¹⁰⁸Sn in the d5/2–g7/2–s1/2–d3/2–h11/2 shell model with a contact force

¹⁰⁸Sn is modelled as eight neutrons outside an inert ¹⁰⁰Sn core, in the finite basis of the orbits 1d5/2, 0g7/2, 2s1/2, 1d3/2 and 0h11/2 at ε = 0, 0.2, 2.4, 2.6 and 3 MeV. They interact only through the contact force −C b³ δ(r₁ − r₂), for oscillator orbitals of length b, with C = 80 MeV. Bound the ground-state energy E, the lowest of 646,430 levels.

Bounds are rounded outwards (lower ones down, upper ones up). Gaps come from the printed numbers, and each set of other percentages is rounded to sum to 100%, counting any unlisted rest.

Some diagonal elements of the interaction V, in MeV:
d5/2–d5/2, J = 0, 2, 4: −2.80, −0.64, −0.27
d5/2–g7/2, J = 1…6: 0, −0.10, 0, −0.22, 0, −0.59
d5/2–s1/2, J = 2, 3: −0.72, 0
g7/2–g7/2, J = 0, 2, 4, 6: −3.06, −0.73, −0.36, −0.18
g7/2–s1/2, J = 3, 4: 0, −0.33
s1/2–s1/2, J = 0: −2.56
Between J = 0 pairs in d5/2, g7/2, s1/2, d3/2, h11/2, V ≈ [−2.80, −1.45, −1.04, −2.28, −1.68; −1.45, −3.06, −0.74, −1.18, −3.24; −1.04, −0.74, −2.56, −0.85, −0.85; −2.28, −1.18, −0.85, −1.86, −1.37; −1.68, −3.24, −0.85, −1.37, −3.79].

Average over all determinants of (d5/2)⁶ (g7/2)². Pair counts times means of the unrounded V are 15·(−0.5595) for d5/2–d5/2, 12·(−0.2094) for d5/2–g7/2 and 1·(−0.4375) for g7/2–g7/2. With Σε = 0.4, this centroid gives E ≤ −10.94.

H is the sum over 28 pairs of V + (ε₁ + ε₂)/7, whose lowest eigenvalues are at least −8.718 (J = 0⁺), −2.759 (J = 2⁺), −2.487 (J = 0⁺) and −1.466 (J = 4⁺). So E ≥ 28·(−8.718) ≥ −244.11. By Yang's bound one pair state holds at most 8·26/(2·32) = 13/4 pairs, so filling the multiplets gives E ≥ (13/4)·(−8.718) + (65/4)·(−2.759) + (13/4)·(−2.487) + (21/4)·(−1.466) ≥ −88.95.

Minimizing ⟨H⟩ over two-body density matrices that obey necessary conditions gives a lower bound. Coupled to good angular momentum, the matrix has 160 entries. D, Q and G require ⟨O†O⟩ ≥ 0 for O = aa, a†a† and a†a, and T1 and T2 require ⟨O†O + OO†⟩ ≥ 0 for a†a†a† and a†a†a, in blocks labelled by the rank and parity of O. Where a row's optimum clearly violates a block not yet imposed, one is named.
conditions | blocks, largest size | E ≥ | gap | violated eigenvalue | time
D | 17, 9 | −244.094 | 1388% | G(1⁺): −1.8 | 40 ms
DQ | 34, 9 | −244.094 | 1388% | G(1⁺): −1.8 | 90 ms
DG | 37, 14 | −26.859 | 1.6% | T2(5/2⁺): −0.18 | 0.2 s
DQG | 54, 14 | −26.859 | 1.6% | T2(5/2⁺): −0.18 | 0.2 s
+T1 | 81, 37 | −26.859 | 1.6% | T2(5/2⁺): −0.18 | 2 s
+T2 | 112, 118 | −26.633 | 0.13% | – | 19 s
From above, Hartree–Fock (0.2 s) gives −11.838, seniority 0 (49 states, 60 ms) gives −26.607 and diagonalization in the better parity sector (323,682 states, 24 s) gives −26.613. So −26.633 ≤ E ≤ −26.613 MeV, with the lower bound from the +T2 row, whose own certificate isn't printed. Gaps to that upper bound are shares of 15.673 MeV, the trial state's gain below the centroid.

In the trial state, the DQG certificate's squares make up its gap of 0.246 MeV (D 69%, G 31%). Of its 20 G blocks, these matter most. Listed, from unrounded values, are the lowest eigenvalue at the DQ optimum, the MeV lost if the block is dropped, its squares' value in the trial state, and the main transitions in its leading square.
block | eigenvalue | loss | value | transitions
(1⁺) | −1.75 | 16 | 0.01 | 43% h11/2→h11/2, 28% d5/2→d5/2, 12% d3/2→d5/2
(3⁺) | −1.75 | 3.5 | 0.01 | 39% h11/2→h11/2, 23% d5/2→d5/2, 8% s1/2→d5/2
(5⁺) | −1.75 | 1.2 | 0.002 | 65% h11/2→h11/2, 18% d5/2→d5/2, 9% g7/2→d5/2
(2⁻) | −1.46 | 0.043 | 0.01 | 78% h11/2→g7/2, 22% g7/2→h11/2
(3⁻) | −1.47 | 0.037 | 0.01 | 51% h11/2→d5/2, 28% h11/2→g7/2, 13% d5/2→h11/2
(4⁻) | −1.47 | 0.018 | 0.01 | 32% h11/2→g7/2, 26% h11/2→d3/2, 19% d3/2→h11/2
(6⁻) | −1.47 | 0.014 | 0.005 | 51% h11/2→g7/2, 12% h11/2→s1/2, 11% g7/2→h11/2
(2⁺) | −1.74 | 0.012 | 0.01 | 39% d3/2→d5/2, 24% s1/2→d5/2, 14% d5/2→d3/2

The orbits' occupations (uncertified), and the number of pairs in the fullest J = 0 state, with I the total spin:
optimum | d5/2 | g7/2 | s1/2 | d3/2 | h11/2 | pairs | ⟨I²⟩
DQ | 1.75 | 2.32 | 0.47 | 0.99 | 2.47 | 28.00 | −865.8
DQG | 2.63 | 3.08 | 0.29 | 0.67 | 1.34 | 3.00 | 0.0
+T1 | 2.63 | 3.08 | 0.29 | 0.67 | 1.34 | 3.00 | 0.0
+T2 | 2.57 | 3.04 | 0.31 | 0.68 | 1.41 | 3.03 | 0.03
Hartree–Fock | 5.95 | 2.01 | 0.02 | 0.03 | 0 | 0.98 | 7.6
seniority 0 | 2.56 | 3.03 | 0.31 | 0.69 | 1.42 | 3.03 | 0
diagonalization | 2.56 | 3.04 | 0.31 | 0.69 | 1.41 | 3.03 | 0

With ⟨H⟩ ≤ −26.61 added, the last rung proves that the lowest state has, on average, 2.39 to 2.76 nucleons in d5/2, 2.85 to 3.23 in g7/2, 0.23 to 0.39 in s1/2, 0.57 to 0.79 in d3/2 and 1.26 to 1.56 in h11/2. So d5/2 holds at least 3.24 fewer than the 6 of simple filling.